Raising a 2-RDM bound without knowing the answer: 11 electrons in 8 orbitals of the nitrate radical with its O1–N, N–O3 and N–O4 bonds stretched to 2.45 Å

The nitrate radical (NO₃, SMILES O=[N+]([O-])[O], with its heavy atoms numbered from the left), with its O1–N, N–O3 and N–O4 bonds stretched from 1.22 to 2.45 Å. It lies in the xz plane. We keep 11 electrons in 8 atom-centred combinations of ROHF/6-31G* orbitals of the doublet, and freeze the other 20. They are 1 = s(O1), 2 = s(N), 3 = px(N), 4 = py(O1), 5 = p(O1→N), 6 = p(N→O1), 7 = px(O1), 8 = py(N).

H = Σ h_pq E_pq + ½ Σ (pq|rs)(E_pq E_rs − δ_qr E_ps), where E_pq = a_p†a_q + b_p†b_q, and a and b annihilate up and down electrons. Our bounds are for this finite model, defined by these rounded integrals, with h_pq = h_qp, (pq|rs) = (qp|rs) = (rs|pq) and all others zero. Repulsion integrals under 2 were replaced by their mean field. All energies are in millihartree.
h11 = −5872, h22 = −4730, h33 = −4212, h44 = −5234, h55 = −5230, h66 = −4370, h77 = −5293, h88 = −4289, h12 = 6, h15 = −205, h16 = 2, h25 = 9, h26 = −248, h37 = 11, h48 = 17, h56 = 78
(11|11) = 800, (11|22) = 205, (11|33) = 205, (11|44) = 771, (11|55) = 745, (11|66) = 229, (11|77) = 783, (11|88) = 207, (22|22) = 698, (22|33) = 663, (22|44) = 206, (22|55) = 226, (22|66) = 664, (22|77) = 206, (22|88) = 684, (33|33) = 681, (33|44) = 205, (33|55) = 224, (33|66) = 619, (33|77) = 206, (33|88) = 633, (44|44) = 803, (44|55) = 703, (44|66) = 229, (44|77) = 735, (44|88) = 208, (55|55) = 764, (55|66) = 255, (55|77) = 715, (55|88) = 227, (66|66) = 700, (66|77) = 230, (66|88) = 640, (77|77) = 831, (77|88) = 208, (88|88) = 728
(14|14) = 157, (15|15) = 148, (17|17) = 159, (23|23) = 136, (26|26) = 132, (28|28) = 139, (36|36) = 35, (38|38) = 35, (45|45) = 39, (47|47) = 41, (56|56) = 5, (57|57) = 40, (68|68) = 37
(11|15) = −20, (11|25) = −9, (11|26) = 33, (11|37) = −4, (11|48) = −4, (11|56) = −17, (22|12) = −3, (22|15) = 29, (22|16) = −8, (22|25) = 3, (22|26) = −19, (22|48) = −2, (22|56) = −16, (33|12) = −3, (33|15) = 28, (33|16) = −8, (33|26) = 3, (33|48) = −2, (33|56) = −14, (44|15) = 4, (44|25) = −8, (44|26) = 33, (44|37) = −4, (44|48) = −4, (44|56) = −15, (55|15) = 24, (55|25) = −8, (55|26) = 40, (55|37) = −3, (55|48) = −3, (55|56) = −14, (66|12) = −3, (66|15) = 36, (66|16) = −8, (66|25) = 3, (66|26) = 26, (66|56) = −14, (77|15) = 4, (77|25) = −8, (77|26) = 33, (77|37) = −5, (77|48) = −4, (77|56) = −16, (88|12) = −4, (88|15) = 29, (88|16) = −8, (88|26) = 5, (88|48) = −2, (88|56) = −15
(12|15) = −3, (12|26) = −3, (14|28) = 5, (14|45) = 8, (14|68) = 2, (15|16) = −6, (15|25) = 2, (15|26) = 9, (15|56) = 5, (17|23) = 5, (17|36) = 2, (17|57) = 8, (23|36) = 7, (23|57) = 2, (25|26) = −5, (26|56) = 6, (28|45) = 2, (28|68) = 9, (45|46) = −2, (57|67) = −2, (58|68) = −2

We want a good lower bound on the energy E of the lowest doublet, and will compare with a trial state only at the end. The variational 2-RDM (two-electron reduced density matrix) lower bound, or bootstrap, is a semidefinite program. Its unknowns are the one- and two-body moments (expectation values), and it minimizes ⟨H⟩ under conditions that the true state meets. The moments that it finds, the minimizer, need not be those of any state. They can be taken real, and averaged over spin rotations and the changes of orbitals' signs that leave H unchanged. For an open shell, averaging over rotations makes the program smaller but the bound weaker. We start with the sum rules ⟨N⟩ = 11, ⟨E_pq N⟩ = 11⟨E_pq⟩ and ⟨S²⟩ = ¾, and with ⟨O†O⟩ ≥ 0 for every O that removes two electrons (the P condition), adds two (Q) or moves one (G). At each step we try further conditions, going on to larger ones, up to a limit, if none gains much. We shortlist them by their results, and from that list keep the cheapest that gains at least two thirds as much as the best.

For orbital 1, say, α1 = a1†a1, β1 = b1†b1, α1′ = 1 − α1, n1 = E11, m1 = 2 − n1, q1 = n1 − 1, S1 is its spin, and z1 and s1 project on zero and single occupation. Numbers are computed in floating point unless they are called proved. Proved bounds are rounded outwards. Unproved energies and gains can be off by 1 in their last digit, as we round them so that they add up. Working uses the printed numbers, an expectation value given without working uses the unrounded moments, and a 0 may be a small number rounded.

Step 1. P, Q and G give −31981.480. We show a few of the moments, rounded, in units of 10⁻⁴.
moment | meaning | minimizer
m4 | holes in py(O1) | 1082
q5 | excess electrons in p(O1→N) | 813
q7 | excess electrons in px(O1) | 594
q5q6 | excess electrons in p(O1→N) times excess electrons in p(N→O1) | −605
m4q7 | holes in py(O1) times excess electrons in px(O1) | 600
m4q5 | holes in py(O1) times excess electrons in p(O1→N) | 536
S5·S6 | spin correlation of p(O1→N) and p(N→O1) | −5882
S7·S8 | spin correlation of px(O1) and py(N) | −4483
S3·S5 | spin correlation of px(N) and p(O1→N) | −3951
E65 | an electron from p(O1→N) to p(N→O1) | 3824
E73 | an electron from px(N) to px(O1) | 1026
E51 | an electron from s(O1) to p(O1→N) | 448

Erdahl's T1 condition is ⟨O†O + OO†⟩ ≥ 0 for any sum O of products of three annihilators. The three-body terms cancel. T2 is like T1, but for products of a creator followed by two annihilators. The negative eigenvalues of the whole T1 matrix, over spin orbitals, add up to −5958 in those units, with most weight on products of the orbitals 356 (17%), 567 (11%), 568 (9%) and 678 (5%). Those of T2 add up to −36932, led by 5†56 (8%), 5†35 (5%), 6†56 (4%) and 5†57 (4%).

To find the numbered tests, we scan thousands of simple inequalities at the minimizer, and pick a few that it breaks, favouring short ones with a large estimated gain.

(1) The spin of p(O1→N) can't pair fully with px(N), p(N→O1) and py(N) at once. They have spin j ≤ 3/2, and its product with a spin ½ is at least −(j + 1)/2. So S5·(S3 + S6 + S8) ≥ −(5/4) s5.
⟨(5/4) s5 + S3·S5 + S5·S6 + S5·S8⟩ = (5/4)(8987) + (−3951) + (−5882) + (−3054) ≈ −1653, which is impossible.

(2) An orbital that is empty or doubly occupied acts as a spin ½ (Anderson's pseudospin), which adding a pair flips. W = ¼[(n5 − 1)(n8 − 1) − (E58² + E85²)] is a product of the pseudospins of p(O1→N) and py(N). It is ¼ or −¾ if neither is singly occupied, and otherwise 0. So W ≤ ¼(1 − s8).
⟨¼(1 − s8) − W⟩ = ⟨¼ − ¼ s8 − ¼ q5q8 + ½ E85²⟩ = 2500 − ¼(9968) − ¼(82) + ½(−23) = −24, which is impossible.

T2′ extends T2 by letting each of its two squares add its own single annihilators, on any of the same orbitals, to O. Braces limit O to some orbitals. Doublet or quartet limits O to that spin. We can ask that a few orbitals have a positive reduced density matrix, with only the electron numbers and spins that the other orbitals can complete. Its higher moments are new unknowns, shared with any other condition on those orbitals. Three-positivity is ⟨O†O⟩ ≥ 0 for every O with terms of degree one and three, with the three-body moments as new unknowns. A triangle inequality says that the probabilities of an occupation pattern on three spin orbitals and of its opposite have a nonnegative sum. The stability condition is ⟨[O†, [H, O]]⟩ ≥ 0 for every combination O of the E_pq, which keeps N and S and so can't lower the energy.
A condition's cost is its number of Lagrange multipliers: one for an equation or inequality, and r(r + 1)/2 for each spin block with r rows, which makes 6304 for P, Q and G. Its least eigenvalue is that of its matrix at the current minimizer, in the moments' units, with a row for each distinct product of operators. Its gain is the rise in the bound when we add it and solve again. A density matrix has a row for each allowed state. Higher moments are chosen to make the least eigenvalue as large as possible, even where kept conditions share them.
To search for good orbitals for a type of condition, we estimate the gains of many choices, solve with up to three of the most promising, and list the best. Other candidates may just take the orbitals of a numbered test. In all we solve with 15 conditions, and list 11.
condition | cost | least eigenvalue | gain
(2) alone | 1 | – | 0.041
(1) alone | 1 | – | 0.227
(2) for every choice of orbitals | 56 | – | 0.056
T1 on {3,5,6,7} | 220 | −553 | 1.136
quartet T2 on {3,5,6,8} | 300 | −705 | 0.467
density matrices of {3,5,6}, {3,5,7}, {5,6,7} and {5,6,8} | 416 | −52 | 1.862
T2′ on {3,5,6} | 606 | −545 | 0.644
density matrix of {3,5,6,8} | 847 | −19 | 2.004
three-positivity on {5,6,7} | 1094 | −344 | 0.795
all triangle inequalities | 1120 | −160 | 0.062
stability condition | 2080 | – | 0.000
Nothing comes from the stability condition, since P, Q and G are the same in any orbitals, so that no rotation of the minimizer can lower its energy. We keep the density matrices of {3,5,6}, {3,5,7}, {5,6,7} and {5,6,8}, and the bound rises to −31979.618.

Step 2. From here on we mostly pick moments that have changed a lot, or that a test below depends on.
moment | meaning | last minimizer | minimizer
S2·S8 | spin correlation of s(N) and py(N) | 10 | 13
S6·S7 | spin correlation of p(N→O1) and px(O1) | −2705 | −3953
S7·S8 | spin correlation of px(O1) and py(N) | −4483 | −2209
E62 | an electron from s(N) to p(N→O1) | 371 | 439
E73E65 | electrons from px(N) to px(O1) and from p(O1→N) to p(N→O1) | 2981 | 4042

The negative eigenvalues of T1 add up to −3473, led by 335 (14%), 358 (11%), 678 (9%) and 378 (8%). Those of T2 add up to −26468, led by 5†56 (7%), 5†58 (5%), 5†35 (5%) and 6†35 (4%).

(3) This tests the amplitude for moving two electrons from px(N) and p(O1→N) to p(N→O1) and px(O1) with the T1 operators u = a3b3a5 and v = b3a6a7, writing (u,v) for ⟨u†v + vu†⟩.
(u,u) = ⟨α3β3α5 + α3′β3′α5′⟩ = ⟨½ − ½ s3 + ½ q3q5⟩ = 5000 − ½(9898) + ½(33) = 67.5
(v,v) = ⟨β3α6α7 + β3′α6′α7′⟩ = ⟨¼ + ¼ q3q6 + ¼ q3q7 + ¼ q6q7 − ⅓ S3·S6 − ⅓ S3·S7 + ⅓ S6·S7⟩ = 2500 + ¼(−46) + ¼(−58) + ¼(19) − ⅓(2332) − ⅓(−3900) + ⅓(−3953) ≈ 1684
(u,v) = ⟨−a6†a7†a5a3⟩ = ⟨−⅙ E63E75 + ⅙ E73E65⟩ = −⅙(−237) + ⅙(4042) ≈ 713
For O = 3u − v, (O,O) = 9(67.5) + 1684 − 6(713) = −1986.5, which is impossible.

(4) The spin of py(N) can couple to s(N) only while that holds one electron, and S2·S8 is −¾ in a singlet and ¼ in a triplet. So S2·S8 ≤ ¼ s2.
⟨¼ s2 − S2·S8⟩ = ¼(32) − 13 = −5, which is impossible.

Three sets in braces give the orbitals for each of O's three factors.
We solve with 24 conditions, and list 12. From a long list like this one we also drop some at random, but never the best of all.
condition | cost | least eigenvalue | gain
(4) alone | 1 | – | 0.034
(3) with any coefficients | 3 | −202 | 0.047
(4) for every choice of orbitals | 56 | – | 0.046
density matrix of {3,5,6,8} | 847 | −19 | 0.825
all triangle inequalities | 1120 | 0.07 | 0.000
quartet T2 on {3,5,6,7,8} | 1275 | −526 | 0.625
T2′ on {3,5,6,8}†{3,5,6}{5,6,8} | 2380 | −1007 | 0.685
T1 on {3,4,5,6,7,8} | 2695 | −330 | 0.851
quartet T2 on {3,4,5,6,7,8} | 4095 | −540 | 0.979
T1 on {2,3,4,5,6,7,8} | 6958 | −336 | 1.071
T2 on {3,5,6,7,8}†{5,6,8}{3,4,5,6,7} | 10345 | −530 | 1.752
T2′ on {3,5,6,7,8} | 10455 | −1094 | 1.598
We keep T2 on {3,5,6,7,8}†{5,6,8}{3,4,5,6,7}, and the bound rises to −31977.866.

Step 3. The unit is now 10⁻⁵.
moment | meaning | last minimizer | minimizer
s6 | p(N→O1) singly occupied | 94580 | 95009
S2·S3 | spin correlation of s(N) and px(N) | 88 | 116
S4·S8 | spin correlation of py(O1) and py(N) | 375 | −5941
S7·S8 | spin correlation of px(O1) and py(N) | −22090 | −36147
E62 | an electron from s(N) to p(N→O1) | 4394 | 4747

The negative eigenvalues of T1 add up to −6046, led by 566 (11%), 378 (8%), 348 (7%) and 334 (7%). Those of T2 add up to −30712, led by 4†48 (5%), 4†34 (4%), 5†56 (3%) and 4†88 (2%).

(5) This tests the amplitude for moving an electron from p(O1→N) to p(N→O1) with the T1 operators u = a5a6b6, v = a5b5a6, w = a2b2a6 and x = a2a5b6.
(u,u) = ⟨α5α6β6 + α5′α6′β6′⟩ = ⟨½ − ½ s6 + ½ q5q6⟩ = 266
(v,v) = ⟨α5β5α6 + α5′β5′α6′⟩ = ⟨½ − ½ s5 + ½ q5q6⟩ = 2015
(w,w) = ⟨α2β2α6 + α2′β2′α6′⟩ = ⟨½ − ½ m2 + ½ q6 + z2 − ½ m2q6⟩ = 48951
(x,x) = ⟨α2α5β6 + α2′α5′β6′⟩ = ⟨¼ + ¼ q5 + ¼ q6 − ¼ m2q5 − ¼ m2q6 + ¼ q5q6 + ⅓ S2·S5 − ⅓ S2·S6 − ⅓ S5·S6⟩ = 39972
(u,v) = ⟨b6†b5 − b6†b5α5 − b6†b5α6⟩ = ⟨−½ E65n6 + ½ E65m5⟩ = −713
(u,w) = ⟨−a5†b6†b2a2⟩ = ⟨−½ E52E62⟩ = −1835
(u,x) = ⟨a6†a2 − a6†a2α5 − a6†a2β6⟩ = ⟨⅓ E62 − ½ E62n6 − ⅙ E62q5 + ⅙ E52E65⟩ = −1924
(v,w) = ⟨a5†b5†b2a2⟩ = ⟨½ E52²⟩ = −275
(v,x) = ⟨a6†b5†b6a2⟩ = ⟨⅙ E52 + ⅙ E52q6 + ⅓ E62E56⟩ = −1295
(w,x) = ⟨−a5†b6†b2a6⟩ = ⟨−⅙ E52 − ⅙ E52q6 − ⅓ E62E56⟩ = 1295
For O = 20u + 7v + w + x, (O,O) = 400(266) + 49(2015) + 48951 + 39972 + 280(−713) + 40(−1835) + 40(−1924) + 14(−275) + 14(−1295) + 2(1295) = −75332, which is impossible.

(6) The spin of px(N) can couple to s(N) only while that holds one electron. So S2·S3 ≤ ¼ s2.
⟨¼ s2 − S2·S3⟩ = ¼(371) − 116 = −23.25, which is impossible.

We solve with 15 conditions, and list 12.
condition | cost | least eigenvalue | gain
(5) with any coefficients | 10 | −176 | 0.048
density matrix of {2,3} | 15 | −12 | 0.010
T1 on {2,5,6} | 37 | −210 | 0.071
all triangle inequalities | 1120 | 51 | 0.000
stability condition | 2080 | – | 0.000
quartet T2 on {1,2,3,5,6,7} | 4095 | −86 | 0.237
three-positivity on {1,2,5,6} | 5732 | −208 | 0.592
T1 on {1,2,3,4,5,6,7} | 6958 | −380 | 0.240
all of T1 | 15792 | −552 | 0.382
three-positivity on {2,3,5,6,8} | 21330 | −1485 | 0.941
T2′ on {1,2,3,5,6,8} | 30201 | −2178 | 1.076
T2 on {1,2,4,5,6,7,8}†{2,6,8}{1,3,4,5,7,8} | 37275 | −745 | 0.518
We keep three-positivity on {2,3,5,6,8}, and the bound rises to −31976.925.

Step 4. The unit is now 10⁻⁴.
moment | meaning | last minimizer | minimizer
m4 | holes in py(O1) | 1169 | 389
S3·S4 | spin correlation of px(N) and py(O1) | −588 | −123
S4·S8 | spin correlation of py(O1) and py(N) | −594 | −180
E51 | an electron from s(O1) to p(O1→N) | 503 | 535
E61 | an electron from s(O1) to p(N→O1) | 146 | 160

The negative eigenvalues of T2 add up to −1203, led by 4†88 (4%), 4†38 (3%), 8†34 (3%) and 6†56 (3%).

condition | cost | least eigenvalue | gain
density matrices of {1,2,5,6} and {1,2,6,7} | 1694 | −0.32 | 0.270
T2′ on {1,2,5,6,7} | 10455 | −8.6 | 0.140
three-positivity on {1,2,5,6,7} | 21330 | −9.1 | 0.289
T2′ on {1,2,3,5,6,8} | 30201 | −15 | 0.201
We keep the density matrices of {1,2,5,6} and {1,2,6,7}, and the bound rises to −31976.655.

We stop here, as the conditions' gains have become small next to their total so far.

How much is still missing? The bound has risen by 4.825, while the sum of T2's negative eigenvalues, in units of 10⁻³, has gone from −3693 to −114. But that sum can't see what T2 itself misses, so a small one doesn't mean a small gap. To know, we need an upper bound.
A configuration lists the number of electrons in each orbital. The upper bound comes from a trial state, here the lowest doublet eigenvector, at −31975.594. Its main configurations, with their weights rounded down, are 22121111 95.5%, 22122011 2.2%, 22120211 1.2%, 12122111 0.34%, 21121211 0.24%, 22021121 0.09%. So the gap was 5.886 and is now 1.061, with 82% of it closed.

These four additions cost 33785. Leaving out each addition in turn would lose 0.163, 1.145, 0.521 and 0.270. For comparison, P, Q and G would leave 3.146 with all of T1 at a cost of 15792, or 0.289 with all of T2′ at a cost of 164856.

For the member of the multiplet with Sz = S, which S₊ annihilates, instead of the average over rotations, P, Q and G alone would cost 18200 and leave an energy gap of 3.610.

For the conditions that we kept, the Lagrange multipliers write H as a constant plus terms with nonnegative expectation values (a sum-of-squares certificate, too long to print). Rounding them and the trial state, checking in exact arithmetic and rounding the result outwards proves −31976.656 ≤ E ≤ −31975.594.
Evaluating the certificate in the trial state shows where the remaining gap is, rounded so as to add up: 0.010 in P, 0.263 in Q, 0.182 in G, 0.065 in the density matrices of {3,5,6}, {3,5,7}, {5,6,7} and {5,6,8}, 0.373 in T2 on {3,5,6,7,8}†{5,6,8}{3,4,5,6,7}, 0.133 in three-positivity on {2,3,5,6,8} and 0.035 in the density matrices of {1,2,5,6} and {1,2,6,7}.